The three lowest ³P° levels of Be²⁺, with all forces screened at κ = 0.02

Two electrons move in continuous space around a fixed nucleus of charge 4. In atomic units,
H = p₁²/2 + p₂²/2 − 4exp(−0.02r₁)/r₁ − 4exp(−0.02r₂)/r₂ + exp(−0.02r₁₂)/r₁₂.
The ³P° sector has L = 1, odd parity and antisymmetry in the positions of 1 and 2. Its continuum starts at E∞, the screened 1s energy of Be³⁺. Enclose its lowest levels E₁ ≤ E₂ ≤ E₃, relative to the binding energies Bₖ = E∞ − Eₖ, taking the bound on E₄ from a homotopy.

Bounds and the final ranges are rounded outwards (lower ends down, upper ends up), but Ritz values along the path to the nearest. Gaps, shortfalls and margins come from the printed numbers, unless stated otherwise.

The start. Dropping exp(−0.02r₁₂)/r₁₂ leaves H(0), two electrons in −4exp(−0.02r)/r. Counting nodes in interval arithmetic gives −7.920299007 ≤ E∞ ≤ −7.920299006. Every other orbital lies above −2.0, and twice that exceeds E∞, so below E∞ one electron stays in 1s. Screening raises a level by between 0 and 0.08:
orbital | Coulomb | screened ≥ | Coulomb + 0.08
2p | −2.0000 | −1.9211 | −1.9200
3p | −0.8889 | −0.8114 | −0.8089
4p | −0.5000 | −0.4245 | −0.4200
5p | −0.3200 | −0.2469 | −0.2400
6p | −0.2222 | −0.1520 | −0.1422
7p | −0.1633 | −0.0962 | −0.0833
8p | −0.1250 | −0.0614 | −0.0450
9p | −0.0988 | −0.0389 | −0.0188
Adding E∞, the lowest ³P° levels of H(0) are at least −9.8414 (1s2p), −8.7317 (1s3p), −8.3448 (1s4p), −8.1672 (1s5p), −8.0723 (1s6p), −8.0165 (1s7p), −7.9817 (1s8p) and −7.9592 (1s9p).

The homotopy. H(t) = H(0) + t exp(−0.02r₁₂)/r₁₂ increases with t, so a lower bound on a level holds for all later t. Each step picks a t at which level j is still under the known bound ρ on level j + 1, and bounds level j by Temple's inequality, Eⱼ ≥ ⟨H⟩ − σ²/(ρ − ⟨H⟩), for a function of 156 terms with variance σ². It starts from H(0)'s level 8, and rounds each bound down:
t | known | ⟨H(t)⟩ | σ² | new
0.58 | E₈ ≥ −7.9592 | −7.95982 | 4.49e-7 | E₇ ≥ −7.9606
1 | E₇ ≥ −7.9606 | −7.96561 | 1.47e-6 | E₆ ≥ −7.966
1 | E₆ ≥ −7.966 | −7.99582 | 2.02e-5 | E₅ ≥ −7.9965
1 | E₅ ≥ −7.9965 | −8.03852 | 4.86e-4 | E₄ ≥ −8.0501
So the index falls from 8 to 4, and that level's Ritz value at t = 1 is −8.0500.

The lowest Ritz values along the path, in the homotopy's space of 156 terms:
t | E₁ | E₂ | E₃ | E₄ | E₅
0 | −9.8413 | −8.7316 | −8.3447 | −8.1672 | −8.0722
0.25 | −9.6252 | −8.6349 | −8.2916 | −8.1346 | −8.0510
0.5 | −9.4186 | −8.5436 | −8.2418 | −8.1042 | −8.0312
0.75 | −9.2221 | −8.4576 | −8.1952 | −8.0760 | −8.0130
1 | −9.0362 | −8.3773 | −8.1519 | −8.0500 | −7.9964

Temple and Lehmann. Take the bound on E₄ as ρ = −8.0501. No level lies between E₃ and ρ, so (H − E₃)(H + 8.0501) ≥ 0. Any ψ with ⟨H⟩ < −8.0501 and variance σ² then gives E₃ ≥ ⟨H⟩ − σ²/(−8.0501 − ⟨H⟩). Temple's bound uses the third Rayleigh–Ritz function, and Lehmann's the function that maximizes the right-hand side, among
ψ = [w₂P(Ω) + w₁P(Ω − 2)] exp(−4r₁ − 0.98r₂) + w₂P(Ω − 2) exp(−6r₁ − 6r₂) − (1 ↔ 2),
where wⱼ = xⱼ + iyⱼ, and each P(n) is any polynomial of degree n in r₁, r₂, r₁₂ (absent for n < 0). The table gives the Ritz upper bound, that function's variance, the two lower bounds, and the gap from Lehmann to Ritz.
Ω | terms | Ritz | σ² | Temple | Lehmann | gap/B₃ | seconds
1 | 4 | −0.61 | 27.9 | – | – | – | 0.06
2 | 12 | −8.09 | 0.112 | −10.9 | −8.41 | 1.4 | 0.2
3 | 28 | −8.145 | 0.0302 | −8.47 | −8.197 | 0.22 | 0.4
4 | 55 | −8.1514 | 0.00371 | −8.189 | −8.1562 | 0.021 | 0.8
5 | 96 | −8.15189 | 4.26e-4 | −8.1561 | −8.15254 | 0.0028 | 2
6 | 154 | −8.151925 | 3.81e-5 | −8.15230 | −8.151998 | 3.2e-4 | 5
Up to Ω = 1 the Ritz value exceeds −8.0501, so no lower bound is given. Interval arithmetic certifies −8.151998 ≤ E₃ ≤ −8.151925, and the upper bound gives the scale B₃ ≈ 0.2316.

A certificate of 10 terms:
ψ = (1 − 0.511r₂ + 0.0465r₁₂ − 0.136r₂² − 0.0158r₁₂² + 0.0444r₂³ + 0.00239r₂r₁₂²) w₂ exp(−4r₁ − 0.98r₂) + (−0.0445 + 0.018r₂) w₁ exp(−4r₁ − 0.98r₂) + (0.629r₁₂) w₂ exp(−6r₁ − 6r₂) − (1 ↔ 2)
has ⟨H⟩ ≈ −8.1436 and σ² ≈ 0.00596. Subtracting 0.00596/0.0935 gives E₃ ≥ −8.208, which is 0.24 B₃ short of the upper bound. Refitting without each term in turn, with unrounded coefficients, multiplies the shortfall by 2.5, 1.6, 1.2, 1.6, 1.2, 4.4, 1.2, 1.4, 1.3, 1.3.

Uncertified moments of three trial functions for E₃, where a cusp is the mean logarithmic slope of ψ at contact:
function | Ritz, Ω = 2 | Lehmann, Ω = 2 (mostly level 2) | Ritz, Ω = 6
⟨r₁⟩ = ⟨r₂⟩ | 2.725 | 2.553 | 3.959
⟨r₁₂⟩ | 5.104 | 4.750 | 7.557
⟨1/r₁₂⟩ | 0.3392 | 0.2558 | 0.1848
cusp in r₁ (Kato's value: −4) | −3.990 | −4.000 | −4.000

Level 2. The lower bound on E₃, rounded down, now serves as ρ = −8.152, with
ψ = [w₂P(Ω) + w₁P(Ω − 2)] exp(−4r₁ − 1.3r₂) + w₂P(Ω − 2) exp(−6r₁ − 6r₂) − (1 ↔ 2).
Ω | terms | Ritz | σ² | Temple | Lehmann | gap/B₂ | seconds
1 | 4 | −8.3157 | 0.0858 | −8.84 | −8.82 | 1.1 | 0.06
2 | 12 | −8.3714 | 0.0318 | −8.52 | −8.424 | 0.12 | 0.2
3 | 28 | −8.3769 | 0.00310 | −8.391 | −8.3825 | 0.012 | 0.4
4 | 55 | −8.37723 | 4.70e-4 | −8.3794 | −8.3783 | 0.0023 | 0.9
5 | 96 | −8.37724 | 5.19e-5 | −8.37748 | −8.37738 | 3.1e-4 | 2
6 | 154 | −8.37725059 | 5.50e-6 | −8.377276 | −8.377264 | 2.9e-5 | 5
At Ω = 2, by the unrounded values, Lehmann gives up about 0.0028 in ⟨H⟩ to cut σ² from 0.0318 to 0.0119. So −8.377264 ≤ E₂ ≤ −8.37725059, and the upper bound gives the scale B₂ ≈ 0.4570.

A certificate of 9 terms:
ψ = (1 − 0.47r₂ + 0.12r₁₂ − 0.017r₁r₂ + 0.019r₁r₁₂ − 0.039r₁₂² − 0.035r₂³ − 0.00076r₁r₂r₁₂ + 0.0052r₂r₁₂²) w₂ exp(−4r₁ − 1.3r₂) − (1 ↔ 2)
has ⟨H⟩ ≈ −8.3761 and σ² ≈ 0.00567. Subtracting 0.00567/0.2241 gives E₂ ≥ −8.402, which is 0.054 B₂ short of the upper bound. Refitted without each term in turn, the shortfall grows by factors of 7.9, 4.0, 2.3, 1.1, 1.1, 1.6, 11, 1.0, 1.2.

What mattered for E₂. With the space at Ω = 5 restricted in one way at a time, the unrounded bounds lie this far from the unrounded Ritz value at Ω = 6, in units of B₂:
restriction | terms | Ritz above | Lehmann below
full space | 96 | 1.9e-6 | 2.6e-4
without exp(−6r₁ − 6r₂) | 76 | 1.1e-5 | 0.0016
no r₁₂ in P | 41 | 8.4e-4 | 0.032
even powers of r₁₂ in P | 60 | 1.4e-4 | 0.020
P linear in r₁₂ | 68 | 1.1e-5 | 0.0023
P quadratic in r₁₂ | 84 | 2.1e-6 | 3.6e-4
only the factor w₂ | 76 | 2.7e-6 | 3.5e-4

Level 1. The lower bound on E₂, rounded down, now serves as ρ = −8.378, with
ψ = [w₂P(Ω) + w₁P(Ω − 2)] exp(−4r₁ − 2.5r₂) + w₂P(Ω − 2) exp(−6r₁ − 6r₂) − (1 ↔ 2).
Ω | terms | Ritz | σ² | Temple | Lehmann | gap/B₁ | seconds
0 | 1 | −8.66 | 1.306 | −13.3 | −13.3 | 4.2 | 0.03
1 | 4 | −8.97 | 0.282 | −9.45 | −9.18 | 0.19 | 0.05
2 | 12 | −9.030 | 0.0821 | −9.16 | −9.044 | 0.013 | 0.2
3 | 28 | −9.0357 | 0.0106 | −9.052 | −9.0369 | 0.0011 | 0.4
4 | 55 | −9.036168 | 8.20e-4 | −9.0375 | −9.036262 | 8.4e-5 | 1
5 | 96 | −9.0361926 | 6.37e-5 | −9.036290 | −9.036205 | 1.1e-5 | 2
6 | 154 | −9.03619396 | 3.72e-6 | −9.0361997 | −9.0361953 | 1.2e-6 | 4
At Ω = 2, by the unrounded values, Lehmann gives up about 0.0084 in ⟨H⟩ to cut σ² from 0.0821 to 0.0137. So −9.0361953 ≤ E₁ ≤ −9.03619396, and the upper bound gives the scale B₁ ≈ 1.116.

A certificate of 8 terms:
ψ = (1 + 0.8r₂ + 0.24r₁₂ − 0.19r₁r₂ + 0.2r₁r₁₂ − 0.044r₁₂² + 0.37r₂³) w₂ exp(−4r₁ − 2.5r₂) + (0.03r₁₂) w₁ exp(−4r₁ − 2.5r₂) − (1 ↔ 2)
has ⟨H⟩ ≈ −9.03457 and σ² ≈ 0.00466. Subtracting 0.00466/0.65657 gives E₁ ≥ −9.0417, which is 0.0049 B₁ short of the upper bound. Refitted without each term in turn, the shortfall grows by factors of 73, 25, 4.9, 2.1, 2.2, 1.6, 24, 1.2.

Where the slack in E₁ is. By quadrature, each range of the larger distance holds these shares of the Ritz function's probability and variance:
max(r₁, r₂) | probability at Ω = 5 | σ² at Ω = 2 | σ² at Ω = 5
below 0.1 | < 0.1% | 3.5% | 19.4%
0.1 to 0.5 | 1.9% | 63.1% | 40.0%
0.5 to 2 | 73.6% | 26.4% | 20.7%
2 to 4 | 24.0% | 6.4% | 13.8%
above 4 | 0.5% | 0.6% | 6.1%

What the starting level buys:
start at t = 0 | steps in t | E₄ ≥ | margin over E₃'s upper bound, in B₃
E₄ ≥ −8.1672 | none | −8.1672 | too low
E₅ ≥ −8.0723 | 0.765 | −8.076 | 0.33
E₆ ≥ −8.0165 | 0.685, 1 | −8.0502 | 0.44
E₇ ≥ −7.9817 | 0.625, 1, 1 | −8.0502 | 0.44
E₈ ≥ −7.9592 | 0.58, 1, 1, 1 | −8.0501 | 0.44

What follows. One unit of energy is about 27.211 eV, and the approximate values come from the lower ends. The last 2 columns show how far each lower bound falls short of the best upper one, divided by that level's scale.
k | Bₖ | ≈ Bₖ in eV | H(0) | Lehmann
1 | 1.11589495 to 1.11589630 | 30.4 | 0.72 | 1.2e-6
2 | 0.45695158 to 0.45696500 | 12.4 | 0.78 | 2.9e-5
3 | 0.231625 to 0.231699 | 6.30 | 0.83 | 3.2e-4
The fourth ³P° level is bound by at most 0.13.